A bulk donor with Rashba coupling

In effective atomic units, H = ½p² + 1.5(σ_xp_y − σ_yp_x) − 1/r, with Pauli matrices σ. Enclose E, the lowest level with J_z = L_z + σ_z/2 = 5/2 and odd parity in z, in the 3D continuum.

Bounds, including intermediate ones, are rounded outwards (lower ones down, upper ones up). Gaps and percentages come from the printed numbers.

Without the attraction, H₀ has the lowest band ½p² − √((1.5p_y)² + (1.5p_x)²). Its minimum is at |p| = 1.5, where the energy is E₀ = −1.5²/2 = −1.125.

Absorbing the coupling into a matrix gauge field costs at most (2.25 + 2.25)/2, so the diamagnetic inequality in z > 0 gives E ≥ −0.125 − 2.25 = −2.375. Giving 0.07p² to the attraction puts its lowest level in this sector, n = 4, at −0.03125/0.14. Then the band of H₀ − 0.07p² starts at −1.5²/1.72 = −225/172. Together, E ≥ −1.5314. From above, the trial function r³ e^(−λr) with nℓ, m, spin = 4f, 2, ↑ has ⟨H⟩ = 0.5λ² − 0.25λ, and λ = 0.25 gives E ≤ −0.0312.

To prove E ≥ ε, show that H − ε has no negative eigenvalue. For a share t of the kinetic energy, write H − ε = [t(p² + λ²)/2 − 1/r] + W. The bracket is diagonal in the Sturmians, which are Coulomb functions with the common exponent λ and ⟨1/r⟩ = 1. Its entries are tλn − 1, with n = radial nodes + ℓ + 1, so only the first few are negative. If W ≥ 0, then W ≥ WP(PWP)⁻¹PW for any projector P (Aronszajn), and with P on a few Sturmians that leaves a finite matrix. For one function φ, with w = ⟨s, Wφ⟩ on each Sturmian s, the determinant changes sign, so that one negative eigenvalue is lifted, if ⟨φ, Wφ⟩ + Σw²/(tλn − 1) < 0. Sturmians left out of a table have w = 0.

Take t = 0.122, λ = 1.8 and ε = −1.48. Then the band of H₀ − 0.061p² starts at −1.5²/1.756 ≥ −1.28133. That is at least ε + tλ²/2 = −1.28236, so W ≥ 0. For the single Sturmian φ with nℓ, m, spin = 4f, 2, ↑,
  Wφ = [6.3216/r − 0.14 + 1.5(σ_xp_y − σ_yp_x)]φ.
The table has each operator's element between s and φ at λ = 1. By scaling, w is their sum with the weights −0.14/1.8 ≈ −0.077778 and 1.5, plus 6.3216 for s = φ.
s (nℓ, m, spin) | overlap | σ_xp_y − σ_yp_x | w | tλn − 1 | w²/(tλn − 1)
4f, 2, ↑ | 4 | 0 | 6.010 | −0.1216 | −297.0
5f, 2, ↑ | −√2 | 0 | 0.1100 | 0.098 | 0.1235
5g, 3, ↓ | 0 | −2√3 | −5.196 | 0.098 | 275.5
The last column and ⟨φ, Wφ⟩ = 6.010 add up to −15 < 0. That lifts the bracket's only negative entry, so E ≥ −1.48.

Now P takes all Sturmians with n ≤ N. The upper bound is Rayleigh–Ritz's in the same shells, with its own λ, and both are checked in interval arithmetic.
N | functions | λ | t | lower | upper | gap/binding | seconds, given λ
4 | 1 | 1.7 | 0.13 | −1.49 | 0.0 | 10 | 0.008
5 | 3 | 1.7 | 0.111 | −1.44 | −0.96 | 3.3 | 0.009
6 | 6 | 1.7 | 0.099 | −1.41 | −1.04 | 2.5 | 0.008
8 | 15 | 1.7 | 0.082 | −1.345 | −1.189 | 1.1 | 0.008
10 | 28 | 1.7 | 0.07 | −1.316 | −1.238 | 0.53 | 0.009
13 | 55 | 1.7 | 0.06 | −1.288 | −1.2634 | 0.17 | 0.01
17 | 105 | 1.5 | 0.063 | −1.2742 | −1.2703 | 0.027 | 0.02
23 | 210 | 1.5 | 0.063 | −1.271769 | −1.271621 | 0.0010 | 0.05
31 | 406 | 1.5 | 0.063 | −1.27168583 | −1.27168434 | 1.0e-5 | 0.2
38 | 630 | 1.5 | 0.063 | −1.271685069 | −1.271685046 | 1.6e-7 | 0.4
λ and t are only roughly tuned in each row, so a row can do worse than an earlier bound. The binding energy obeys 0.146685046 ≤ E₀ − E ≤ 0.146685069, and relative gaps use its lower end. The earlier lower bounds fall short of the best upper one by 752% (diamagnetic inequality), 177% (shared kinetic energy) and 142% (one-function projection).

Keeping only the lowest angular momenta, at N = 23 and the same λ, with t searched afresh:
max ℓ | its weight in ψ at N = 38 (uncertified) | lower | upper
3 | 0.1459 | −1.50 | 0.0
4 | 0.1863 | −1.44 | −1.00
5 | 0.1582 | −1.41 | −1.08
6 | 0.1545 | −1.372 | −1.179
7 | 0.1045 | −1.346 | −1.206

The best Ritz function's moments (uncertified), with the first trial's in brackets, are ⟨1/r⟩ ≈ 0.238 (0.0625), ⟨r⟩ ≈ 4.86 (18.0), ⟨σ_xp_y − σ_yp_x⟩ ≈ −1.54 (0) and ⟨σ_z⟩ ≈ 0.00492 (1.00).

Varying a factor on the coupling:
factor | E₀ | binding at least | at most
0.3 | −0.10125 | 0.08392 | 0.08393
0.7 | −0.55125 | 0.12675 | 0.12676
1 | −1.125 | 0.14668 | 0.14669
1.4 | −2.205 | 0.16465 | 0.16476

The sector's lowest level of H + g(σ_xp_y − σ_yp_x) is concave in g, and its slope is the mean ⟨σ_xp_y − σ_yp_x⟩. So the chords between lower bounds at ±g and E ≤ −1.271685046 enclose that mean.
g | lower at g | lower at −g | mean ≥ | ≤
0.4 | −1.964497440 | −0.734353230 | −1.74 | −1.34
0.04 | −1.333938927 | −1.210986862 | −1.557 | −1.517
0.005 | −1.279381690 | −1.264012757 | −1.5394 | −1.5344